A Delsarte–Yudin test of the axes through an eigenspace embedding of the block graph of a Steiner system S(2, 5, 61) as a ground state of 1/r² on ℝP¹²¹

N = 183 undirected axes in ℝ¹²² act as classical particles. Two at an angle θ have the distance r = sin θ. The energy E sums 1/r² over all 16653 pairs, and E₀ is its minimum. The candidate is the axes through the vertices of the block graph of a Steiner system S(2, 5, 61), which is distance-regular with intersection array {70, 40; 1, 25}, projected on the eigenspace −5 of its adjacency matrix and normalized.

Bounds are rounded outwards (lower ones down, upper ones up). Unlike other decimals, differences from a bound (also as percentages) use its printed value.

A vertex has 70, 112 others at graph distances 1, 2. The eigenvalue equation for the inner products t_i at distance i reads 70t₁ = −5, 1 + 29t₁ + 40t₂ = −5t₁, so they are −1/14, 1/28. Their squares sum to 3/2 over all vertices, which confirms the dimension 183/(3/2) = 122. For axes these inner products are squared.

With t = cos²θ, a pair has f(t) = 1/(1 − t). The zonal polynomials of ℝP¹²¹ are P₁ = (122t − 1)/121, P₂ = (5208t² − 248t + 1)/4961, P₃ = (139776t³ − 16128t² + 378t − 1)/124025, … Decimals are calculated from unrounded values, and then rounded.
t | partners n | f | P₁ | P₂ | P₃
1/784 | 112 | 784/783 | −331/47432 | 7597/54451936 | −4.3846×10⁻⁶
1/196 | 70 | 196/195 | −37/11858 | −89/3403246 | 709/166759054
So E/N = ½ Σ n f = 928844/10179. The candidate's structure factors S_k = 1 + Σ n P_k are S₁ = 0, S₂ = 492885/486178, S₃ = 0.99981, so it's a 1-design. Any configuration's S_k are sums of squares, and for h = Σ c_k P_k,
2E/N = 183c₀ − h(1) + Σ n (f − h) + Σ_(k≥1) c_k S_k.
A bound needs h ≤ f and c₁, c₂, … ≥ 0.

Interpolating f at its own 1/784, 1/784, 1/196, 1/196 gives Newton coefficients 784/783, 614656/613089, 1.00769722, 1.0128649, and h = 1.00840299 + 1.04183243 P₁ + 1.06384752 P₂ + 0.898727744 P₃. It proves E₀/N ≥ 90.2624, and misses the candidate by (c₂S₂ + c₃S₃)/2 ≈ 0.989.

With S₁ = 0 the 182 partners have the mean t = 1/364, so Jensen's inequality suggests a tangent there. At t = 1/364, f = 364/363 and f′ = 132496/131769, so the tangent is h = 66976/66429 + (66248/66429) P₁. The slack f − h = (132496/131769)(t − 1/364)²/(1 − t) is nonnegative on [0, 1). Hence E₀/N ≥ (183c₀ − h(1))/2 = (183 × 66976/66429 − 728/363)/2, and
91.250688 ≤ E₀/N ≤ 91.251007.

These bounds differ by 0.000319, which is 0.062% of the 0.514 saved over random positions. Of the slack, 38.4% comes from t = 1/784 and 61.6% from t = 1/196.